Stability against breakup of charges (+2, +1, −1, −1) of masses (1.5, 1.5, 1, 1)

Four point charges move in continuous three-dimensional space, with H = Σ pᵢ²/2mᵢ + Σᵢ<ⱼ qᵢqⱼ/rᵢⱼ and ħ = 1. Particles 1 to 4 have charges +2, +1, −1, −1 and masses 1.5, 1.5, 1, 1. E is the bottom of the spectrum, at zero total momentum, with identical particles symmetric in space. Labels such as 13 name groups of particles. Is there a bound state, and by how much?

All bounds are rounded outwards (lower ones down, upper ones up). Percentages come from the printed numbers and, except the first trial function's, are rounded down.

By the HVZ theorem the continuum starts at the lowest breakup into two fragments. A trial energy proves binding only against lower bounds on those. A fragment with no attraction counts as 0, and a pair with attraction −g/r and ν = 1/mᵢ + 1/mⱼ has −g²/(2ν). Triples are bounded below by a verified local energy (Barta) or by their pairs. Upper bounds come from Gaussians or from their own breakups. Rounded outwards:
13, 14: g = 2, ν = 5/3, energy −1.2
23, 24: g = 1, ν = 5/3, energy −0.3
123, 124: [−1.201400, −1.200000], not shown to be below its pair 13
134: [−1.751350, −1.748295], at least 45% below its pair 13
234: [−0.315585, −0.313674], at least 4.5% below its pair 23

The breakups, up to symmetry, are:
fragments | their charges | energy
134 + 2 | 0, +1 | [−1.751350, −1.748295]
13 + 24 | +1, 0 | −1.5
123 + 4 | +2, −1 | [−1.201400, −1.200000]
234 + 1 | −1, +2 | [−0.315585, −0.313674]
12 + 34 | +3, −2 | 0
The lowest is 134 + 2.

A first trial function is exp(−Σ aᵢⱼrᵢⱼ²), with a₁₃ = a₁₄ = 0.28, a₂₃ = a₂₄ = 6.9×10⁻⁴ and the rest zero. Its kinetic energy is (3/2)Σaν ≈ (3/2)(2 × 0.28 × 5/3 + 2 × 6.9×10⁻⁴ × 5/3) ≈ 1.403. Each ⟨1/r⟩ is √(8/(πΩ)), where Ω is the pair's resistance in a network of conductances aᵢⱼ: Ω₁₂ = 726.4, Ω₁₃ = Ω₁₄ = 3.567, Ω₂₃ = Ω₂₄ = 726.4, Ω₃₄ = 7.125. The potential energy is 2 × 0.05921 − 4 × 0.8449 − 2 × 0.05921 + 0.5978 ≈ −2.782. The total, about −1.379, is 21% short of −1.751350.

Sums of such Gaussians, symmetrized and with every aᵢⱼ locally optimized as a random search adds terms, under a growing cap on their widths, give in ball arithmetic the upper bounds U. Margins are relative, and rounded down.
Gaussians | U | margin below −1.751350 | below −1.748295 (no proof) | seconds
1 | −1.5446 | −11.9% | −11.7% | 0.07
3 | −1.7242 | −1.56% | −1.38% | 0.2
8 | −1.7455 | −0.335% | −0.160% | 0.7
20 | −1.747945 | −0.195% | −0.0201% | 1.5
60 | −1.748218 | −0.179% | −0.00441% | 3.4
200 | −1.748273 | −0.176% | −0.00126% | 13

The best U stays 2.2×10⁻⁵ above the fragments' upper bound, with ⟨r₂₃⟩ = 210 in the last trial state. So no binding is found, though these bounds don't exclude it. A separate splitting of H into triples gives E ≥ −1.8043, so the binding energy is at most 0.0561.